Bottom of the lowest band, from local energies, in a square lattice with plane group p4mm

A particle in the infinite continuum has H = −∇² + V, where

V = −1.5 C₁ − 0.6 C₂
C₁ = cos x + cos y
C₂ = cos 3x cos y + cos x cos 3y

Lengths are in units of a/2π and energies of (2πħ/a)²/2m, for a square of side a. Reciprocal vectors G = (h, j) have integer entries, and |G|² = h² + j². Bound the least energy E₀, which is measured from V's mean.

Bounds are rounded outwards (lower ones down, upper ones up). Percentages come from the printed numbers.

Term by term, V ≥ v = −(1.5×2 + 0.6×2) = −4.2. To improve on E₀ ≥ −4.2, write H = (∇ + ∇S)†·(∇ + ∇S) + ε, with S real and periodic. Here ε = V + ∇²S − |∇S|² is the local energy of exp(−S). The first term is nonnegative and annihilates exp(−S), so min ε ≤ E₀ ≤ max ε (Barta).

Build S from C₁ and C₂. Each symmetrized wave C below has −∇²C = tC, so its coefficient in ∇Cᵢ·∇Cⱼ is that in CᵢCⱼ times (tᵢ + tⱼ − t)/2.

wave | t | size at most
C₁ | 1 | 2
C₂ | 10 | 2
C₃ = cos x cos y | 2 | 1
C₄ = cos 2x + cos 2y | 4 | 2
C₅ = cos 2x cos y + cos x cos 2y | 5 | 2
C₆ = cos 2x cos 2y | 8 | 1
C₇ = cos 3x + cos 3y | 9 | 2
C₈ = cos 3x cos 2y + cos 2x cos 3y | 13 | 2
C₉ = cos 4x cos y + cos x cos 4y | 17 | 2
C₁₀ = cos 4x cos 2y + cos 2x cos 4y | 20 | 2
C₁₁ = cos 4x cos 4y | 32 | 1
C₁₂ = cos 6x + cos 6y | 36 | 2
C₁₃ = cos 6x cos 2y + cos 2x cos 6y | 40 | 2

C₁² = 1 + 2 C₃ + (1/2) C₄, so |∇C₁|² = 1 − (1/2) C₄
C₁C₂ = (1/2) C₅ + (1/2) C₇ + (1/2) C₈ + (1/2) C₉, so ∇C₁·∇C₂ = (3/2) C₅ + (1/2) C₇ − (1/2) C₈ − (3/2) C₉
C₂² = 1/2 + (1/4) C₄ + (1/2) C₆ + (1/2) C₁₀ + (1/2) C₁₁ + (1/4) C₁₂ + (1/4) C₁₃, so |∇C₂|² = 5 + 2 C₄ + 3 C₆ − 3 C₁₁ − 2 C₁₂ − (5/2) C₁₃

For S = s₁C₁ + s₂C₂, ε has mean −s₁² − 5 s₂², and its terms include C₁ times −1.5 − s₁ and C₂ times −0.6 − 10 s₂.

The coefficients −1.5 and −0.06 would make ∇²S cancel V. Tuned for a term-by-term estimate, S = −0.26 C₁ − 0.06 C₂ gives
ε = −0.0856 − 1.24 C₁ + 0.0266 C₄ − 0.0468 C₅ − 0.0108 C₆ − 0.0156 C₇ + 0.0156 C₈ + 0.0468 C₉ + 0.0108 C₁₁ + 0.0072 C₁₂ + 0.009 C₁₃.
The waves add up to at most 2.837 in size, so E₀ ≥ −2.93.

Tuned for the true minimum, S = −0.9 C₁ − 0.04 C₂ gives
ε = −0.818 − 0.6 C₁ − 0.2 C₂ + 0.4018 C₄ − 0.108 C₅ − 0.0048 C₆ − 0.036 C₇ + 0.036 C₈ + 0.108 C₉ + 0.0048 C₁₁ + 0.0032 C₁₂ + 0.004 C₁₃.
Subdivision proves −1.67 ≤ ε ≤ 0.9 everywhere.

Since min ε is concave in S, it can be maximized numerically, and then proved by subdivision. The listed waves join S in order of their terms' sizes in the last ε above. The shortfall is measured from the upper end of −1.49781 ≤ E₀ ≤ −1.49780, which Ritz's method and a Schur complement give in 478 fully symmetric functions (the ground state is positive, so it has that symmetry).

waves in S | rounded coefficients of C₁, C₂ | E₀ ≥ | relative shortfall | time
C₁ and C₂ | −0.91, −0.040 | −1.656 | 11% | 17 ms
+ C₄, C₅ | −0.95, −0.031 | −1.565 | 4.5% | 44 ms
+ C₇, C₈, C₉ | −1.1, −0.04 | −1.517 | 1.3% | 0.2 s
+ C₃, C₆, C₁₀, C₁₁, C₁₂, C₁₃ | −1.0, −0.06 | −1.510 | 0.81% | 1.5 s
+ 13 more from the previous row's ε | −1.2, −0.05 | −1.4999 | 0.14% | 1.7 s

Add one wave to C₁ and C₂ and optimize again, for six of the eleven others. C₅ with a rounded coefficient of −0.040 gives E₀ ≥ −1.575 (removing 51% of the shortfall), C₉ with 0.0075 gives −1.604 (33%) and C₁₃ with 0.00059 gives −1.646 (6.3%). C₄, C₇ and C₈ each remove little or nothing.

Second-order perturbation theory gives −1.5²×1/1 − 0.6²×(1/2)/10 ≈ −2.268, which is provably too low, by about 51% of |E₀|.